A sum of squares for the Hubbard model on the complete bipartite graph of 2 + 3 sites

The operator cᵢσ removes an electron of spin σ, with nᵢσ = c†ᵢσcᵢσ and nᵢ = nᵢ↑ + nᵢ↓. Summing over both spins, over all sites and over the bonds 1–3, 1–4, 1–5, 2–3, 2–4, 2–5, H = −Σ t(c†ᵢσcⱼσ + h.c.) + Σ U nᵢ↑nᵢ↓. There are N particles. Enclose the lowest eigenvalue E₀ for
  (a) t = 3; U = 4; N = 6
  (b) t = 1; U = −2; N = 6

Bounds are rounded outwards (lower ones down, upper ones up). Unless stated otherwise, percentages come from the rounded numbers as printed.

(a) The aim is to write the energy as a constant plus squares A†A, whose means cannot be negative. H is unchanged by complex conjugation, ↑ ↔ ↓ and the site permutations (3 4 5), (1 2) and (3 4). Average the ground state over the group that these generate, and write ≃ between operators that then have equal means. Then H ≃ −72c†₁↑c₃↑ + 8n₁↑n₁↓ + 12n₃↑n₃↓. Take
  A₁ = 4c₁↑ + 3c₂↑ − 3c₃↑ − 3c₄↑ − 3c₅↑ + n₂↓c₂↑
    A₁†A₁ = 16n₁↑ + 9n₂↑ + 9n₃↑ + 9n₄↑ + 9n₅↑ + 7n₂↑n₂↓ + (12c†₁↑c₂↑ − 12c†₁↑c₃↑ − 12c†₁↑c₄↑ − 12c†₁↑c₅↑ − 9c†₂↑c₃↑ − 9c†₂↑c₄↑ − 9c†₂↑c₅↑ + 9c†₃↑c₄↑ + 9c†₃↑c₅↑ + 9c†₄↑c₅↑ + 4n₂↓c†₁↑c₂↑ − 3n₂↓c†₂↑c₃↑ − 3n₂↓c†₂↑c₄↑ − 3n₂↓c†₂↑c₅↑ + h.c.) ≃ 25n₁↑ + 27n₃↑ + 24c†₁↑c₂↑ − 126c†₁↑c₃↑ + 54c†₃↑c₄↑ + 7n₁↑n₁↓ + 8n₁↑c†₁↓c₂↓ − 18n₁↑c†₁↓c₃↓
  A₂ = c†₁↑ − 2c†₂↑ + 2n₂↓c†₂↑
    A₂†A₂ = 5 − n₁↑ − 4n₂↑ − 4n₂↓ + 4n₂↑n₂↓ + (2c†₁↑c₂↑ − 2n₂↓c†₁↑c₂↑ + h.c.) ≃ 5 − 9n₁↑ + 4c†₁↑c₂↑ + 4n₁↑n₁↓ − 4n₁↑c†₁↓c₂↓
  A₃ = 5c†₁↑ + 4c†₂↑ + 3c†₃↑ + 3c†₄↑ + 3c†₅↑ − n₁↓c†₁↑
    A₃†A₃ = 68 − 25n₁↑ − 9n₁↓ − 16n₂↑ − 9n₃↑ − 9n₄↑ − 9n₅↑ + 9n₁↑n₁↓ − (20c†₁↑c₂↑ + 15c†₁↑c₃↑ + 15c†₁↑c₄↑ + 15c†₁↑c₅↑ + 12c†₂↑c₃↑ + 12c†₂↑c₄↑ + 12c†₂↑c₅↑ + 9c†₃↑c₄↑ + 9c†₃↑c₅↑ + 9c†₄↑c₅↑ − 4n₁↓c†₁↑c₂↑ − 3n₁↓c†₁↑c₃↑ − 3n₁↓c†₁↑c₄↑ − 3n₁↓c†₁↑c₅↑ + h.c.) ≃ 68 − 50n₁↑ − 27n₃↑ − 40c†₁↑c₂↑ − 162c†₁↑c₃↑ − 54c†₃↑c₄↑ + 9n₁↑n₁↓ + 8n₁↑c†₁↓c₂↓ + 18n₁↑c†₁↓c₃↓
  A₄ = c†₅↑ − n₅↓c†₅↑
    A₄†A₄ = 1 − n₅↑ − n₅↓ + n₅↑n₅↓ ≃ 1 − 2n₃↑ + n₃↑n₃↓
  (Σn − 6) ≃ −6 + 4n₁↑ + 6n₃↑, whose mean is 0
Let W = 4A₁†A₁ + 16A₂†A₂ + 4A₃†A₃ + 183A₄†A₄ + 61(Σn − 6), and compare it with the energy term by term:
operator | coefficient in W | in 16H
c†₁↑c₃↑ | 4·(−126) + 4·(−162) = −1152 | −1152
n₁↑n₁↓ | 4·7 + 16·4 + 4·9 = 128 | 128
n₃↑n₃↓ | 183 | 192
n₁↑ | 4·25 + 16·(−9) + 4·(−50) + 61·4 = 0 | 0
c†₁↑c₂↑ | 4·24 + 16·4 + 4·(−40) = 0 | 0
n₁↑c†₁↓c₂↓ | 4·8 + 16·(−4) + 4·8 = 0 | 0
n₃↑ | 4·27 + 4·(−27) + 183·(−2) + 61·6 = 0 | 0
c†₃↑c₄↑ | 4·54 + 4·(−54) = 0 | 0
n₁↑c†₁↓c₃↓ | 4·(−18) + 4·18 = 0 | 0
1 | 16·5 + 4·68 + 183 + 61·(−6) = 169 | 0
So 16H ≃ W − 169 + 9n₃↑n₃↓. As ⟨W⟩ ≥ 0 and products of n's have means in [0, 1] and the other terms in [−½, ½], E₀ ≥ −169/16 = −10.5625.

For an upper bound, take the product (unnormalized; a ket lists its sites' occupations 0, ↑, ↓ or 2, and its own creation operators stand in the order of those sites, ↑ before ↓):
  3|220⟩ − 5|2↑↓⟩ + 5|2↓↑⟩ + 3|202⟩ + 6|↑2↓⟩ + 6|↑↓2⟩ − 6|↓2↑⟩ − 6|↓↑2⟩ + 6|022⟩ on sites 1, 3 and 4, with ⟨c†₁↑c₃↑⟩ = ⟨c†₁↓c₃↓⟩ = ⟨c†₁↑c₄↑⟩ = ⟨c†₁↓c₄↓⟩ = 21/62, ⟨n₁↑n₁↓⟩ = 17/62, ⟨n₃↑n₃↓⟩ = ⟨n₄↑n₄↓⟩ = 117/248
  3|20⟩ + 4|↑↓⟩ − 4|↓↑⟩ + 3|02⟩ on sites 2 and 5, with ⟨c†₂↑c₅↑⟩ = ⟨c†₂↓c₅↓⟩ = 12/25, ⟨n₂↑n₂↓⟩ = ⟨n₅↑n₅↓⟩ = 9/50
The blocks are created one after another. Between two of them, hopping has mean 0, and densities are independent. This gives −24·(21/62) − 12·(12/25) = −10764/775 from the hopping and 4·(17/62) + 8·(9/50) + 8·(117/248) = 4891/775 from the interaction. So ⟨H⟩ = −5873/775 ≤ −7.5780.

Hence −10.5625 ≤ E₀ ≤ −7.5780, a gap of 21% of the energy that the trial state gains by hopping (13.889). Numerically (uncertified) E₀ ≈ −8.7782, so the lower bound has 60% of the slack. Of the unrounded lower bound's slack in the ground state, in shares rounded to add up, the squares in turn hold 6%, 11%, 11%, 68%, and the leftover terms 4%.

(b) Average as before. Then H ≃ −24c†₁↑c₃↑ − 4n₁↑n₁↓ − 6n₃↑n₃↓. Take
  A₁ = c₁↑ − c₂↑ − n₁↓c₁↑ + n₂↓c₂↑
    A₁†A₁ = n₁↑ + n₂↑ − n₁↑n₁↓ − n₂↑n₂↓ − (c†₁↑c₂↑ − n₁↓c†₁↑c₂↑ − n₂↓c†₁↑c₂↑ + n₁↓n₂↓c†₁↑c₂↑ + h.c.) ≃ 2n₁↑ − 2c†₁↑c₂↑ − 2n₁↑n₁↓ + 4n₁↑c†₁↓c₂↓ − 2n₁↑n₂↑c†₁↓c₂↓
  A₂ = 6c₁↑ + 9c₂↑ − 6c₃↑ − c₄↑ − 12c₅↑ − 3n₂↓c₂↑ − 4n₄↓c₄↑ + 7n₅↓c₅↑
    A₂†A₂ = 36n₁↑ + 81n₂↑ + 36n₃↑ + n₄↑ + 144n₅↑ − 45n₂↑n₂↓ + 24n₄↑n₄↓ − 119n₅↑n₅↓ + (54c†₁↑c₂↑ − 36c†₁↑c₃↑ − 6c†₁↑c₄↑ − 72c†₁↑c₅↑ − 54c†₂↑c₃↑ − 9c†₂↑c₄↑ − 108c†₂↑c₅↑ + 6c†₃↑c₄↑ + 72c†₃↑c₅↑ + 12c†₄↑c₅↑ − 18n₂↓c†₁↑c₂↑ + 18n₂↓c†₂↑c₃↑ + 3n₂↓c†₂↑c₄↑ + 36n₂↓c†₂↑c₅↑ − 24n₄↓c†₁↑c₄↑ − 36n₄↓c†₂↑c₄↑ + 24n₄↓c†₃↑c₄↑ + 48n₄↓c†₄↑c₅↑ + 42n₅↓c†₁↑c₅↑ + 63n₅↓c†₂↑c₅↑ − 42n₅↓c†₃↑c₅↑ − 7n₅↓c†₄↑c₅↑ + 12n₂↓n₄↓c†₂↑c₄↑ − 21n₂↓n₅↓c†₂↑c₅↑ − 28n₄↓n₅↓c†₄↑c₅↑ + h.c.) ≃ 117n₁↑ + 181n₃↑ + 108c†₁↑c₂↑ − 570c†₁↑c₃↑ + 180c†₃↑c₄↑ − 45n₁↑n₁↓ − 95n₃↑n₃↓ − 36n₁↑c†₁↓c₂↓ + 114n₁↑c†₁↓c₃↓ + 90n₃↑c†₁↓c₃↓ + 46n₃↑c†₃↓c₄↓ − 18n₁↑n₃↑c†₁↓c₃↓ − 56n₃↑n₄↑c†₃↓c₄↓
  A₃ = c†₁↑ − n₁↓c†₁↑ + 3n₃↓c†₃↑
    A₃†A₃ = 1 − n₁↑ − n₁↓ + 9n₃↓ + n₁↑n₁↓ − 9n₃↑n₃↓ − (3n₃↓c†₁↑c₃↑ − 3n₁↓n₃↓c†₁↑c₃↑ + h.c.) ≃ 1 − 2n₁↑ + 9n₃↑ + n₁↑n₁↓ − 9n₃↑n₃↓ − 6n₃↑c†₁↓c₃↓ + 6n₁↑n₃↑c†₁↓c₃↓
  A₄ = 6c†₁↑ + 6c†₂↑ + 6c†₃↑ + 4c†₄↑ + 6c†₅↑ + 6n₁↓c†₁↑ − 3n₂↓c†₂↑ + 7n₃↓c†₃↑ − 4n₄↓c†₄↑
    A₄†A₄ = 160 − 36n₁↑ + 108n₁↓ − 36n₂↑ − 27n₂↓ − 36n₃↑ + 133n₃↓ − 16n₄↑ − 16n₄↓ − 36n₅↑ − 108n₁↑n₁↓ + 27n₂↑n₂↓ − 133n₃↑n₃↓ + 16n₄↑n₄↓ − (36c†₁↑c₂↑ + 36c†₁↑c₃↑ + 24c†₁↑c₄↑ + 36c†₁↑c₅↑ + 36c†₂↑c₃↑ + 24c†₂↑c₄↑ + 36c†₂↑c₅↑ + 24c†₃↑c₄↑ + 36c†₃↑c₅↑ + 24c†₄↑c₅↑ + 36n₁↓c†₁↑c₂↑ + 36n₁↓c†₁↑c₃↑ + 24n₁↓c†₁↑c₄↑ + 36n₁↓c†₁↑c₅↑ − 18n₂↓c†₁↑c₂↑ − 18n₂↓c†₂↑c₃↑ − 12n₂↓c†₂↑c₄↑ − 18n₂↓c†₂↑c₅↑ + 42n₃↓c†₁↑c₃↑ + 42n₃↓c†₂↑c₃↑ + 28n₃↓c†₃↑c₄↑ + 42n₃↓c†₃↑c₅↑ − 24n₄↓c†₁↑c₄↑ − 24n₄↓c†₂↑c₄↑ − 24n₄↓c†₃↑c₄↑ − 24n₄↓c†₄↑c₅↑ − 18n₁↓n₂↓c†₁↑c₂↑ + 42n₁↓n₃↓c†₁↑c₃↑ − 24n₁↓n₄↓c†₁↑c₄↑ − 21n₂↓n₃↓c†₂↑c₃↑ + 12n₂↓n₄↓c†₂↑c₄↑ − 28n₃↓n₄↓c†₃↑c₄↑ + h.c.) ≃ 160 + 9n₁↑ + 29n₃↑ − 72c†₁↑c₂↑ − 384c†₁↑c₃↑ − 168c†₃↑c₄↑ − 81n₁↑n₁↓ − 117n₃↑n₃↓ − 36n₁↑c†₁↓c₂↓ − 96n₁↑c†₁↓c₃↓ − 72n₃↑c†₁↓c₃↓ − 44n₃↑c†₃↓c₄↓ + 36n₁↑n₂↑c†₁↓c₂↓ − 18n₁↑n₃↑c†₁↓c₃↓ + 56n₃↑n₄↑c†₃↓c₄↓
  (Σn − 6) ≃ −6 + 4n₁↑ + 6n₃↑, whose mean is 0
Let W = 18A₁†A₁ + A₂†A₂ + 3A₃†A₃ + A₄†A₄ − 39(Σn − 6):
operator | in W | in 40H
c†₁↑c₃↑ | −570 − 384 = −954 | −960
n₁↑n₁↓ | 18·(−2) − 45 + 3 − 81 = −159 | −160
n₃↑n₃↓ | −95 + 3·(−9) − 117 = −239 | −240
n₁↑ | 18·2 + 117 + 3·(−2) + 9 − 39·4 = 0 | 0
c†₁↑c₂↑ | 18·(−2) + 108 − 72 = 0 | 0
n₁↑c†₁↓c₂↓ | 18·4 − 36 − 36 = 0 | 0
n₁↑n₂↑c†₁↓c₂↓ | 18·(−2) + 36 = 0 | 0
n₃↑c†₁↓c₃↓ | 90 + 3·(−6) − 72 = 0 | 0
n₃↑ | 181 + 3·9 + 29 − 39·6 = 3 | 0
c†₃↑c₄↑ | 180 − 168 = 12 | 0
n₁↑c†₁↓c₃↓ | 114 − 96 = 18 | 0
n₃↑c†₃↓c₄↓ | 46 − 44 = 2 | 0
n₁↑n₃↑c†₁↓c₃↓ | −18 + 3·6 − 18 = −18 | 0
n₃↑n₄↑c†₃↓c₄↓ | −56 + 56 = 0 | 0
1 | 3 + 160 − 39·(−6) = 397 | 0
So 40H ≃ W − 397 − 3n₃↑ − 6c†₁↑c₃↑ − 12c†₃↑c₄↑ − n₁↑n₁↓ − n₃↑n₃↓ − 18n₁↑c†₁↓c₃↓ − 2n₃↑c†₃↓c₄↓ + 18n₁↑n₃↑c†₁↓c₃↓. Thus E₀ ≥ (−397 − 3 − 3 − 6 − 1 − 1 − 9 − 1 − 9)/40 = −43/4 = −10.75.

For an upper bound, fill the orthogonal orbitals (0, 0, −1, 0, 1), (0, 0, −1, 2, −1) and (1, 1, 1, 1, 1) with both spins. Then γᵢⱼ = ⟨c†ᵢcⱼ⟩ for one spin is the sum of vᵢvⱼ/|v|² over the orbitals v, so γ₁₁ = γ₂₂ = γ₁₃ = γ₁₄ = γ₁₅ = γ₂₃ = γ₂₄ = γ₂₅ = 1/5, γ₃₃ = γ₄₄ = γ₅₅ = 13/15. By Wick's theorem, ⟨nᵢnⱼ⟩ = γᵢᵢγⱼⱼ − γᵢⱼ², without the last term for opposite spins, so ⟨n₁↑n₁↓⟩ = ⟨n₂↑n₂↓⟩ = 1/25, ⟨n₃↑n₃↓⟩ = ⟨n₄↑n₄↓⟩ = ⟨n₅↑n₅↓⟩ = 169/225. This gives −24·(1/5) = −24/5 from the hopping and −4·(1/25) − 6·(169/225) = −14/3 from the interaction. So ⟨H⟩ = −142/15 ≤ −9.4666.

Hence −10.75 ≤ E₀ ≤ −9.4666, a gap of 27% of the energy that the trial state gains by hopping (4.8). Numerically E₀ ≈ −9.5963, so the lower bound has 90% of the slack. The squares hold 4%, 15%, 4%, 14%, and the leftover terms 63%.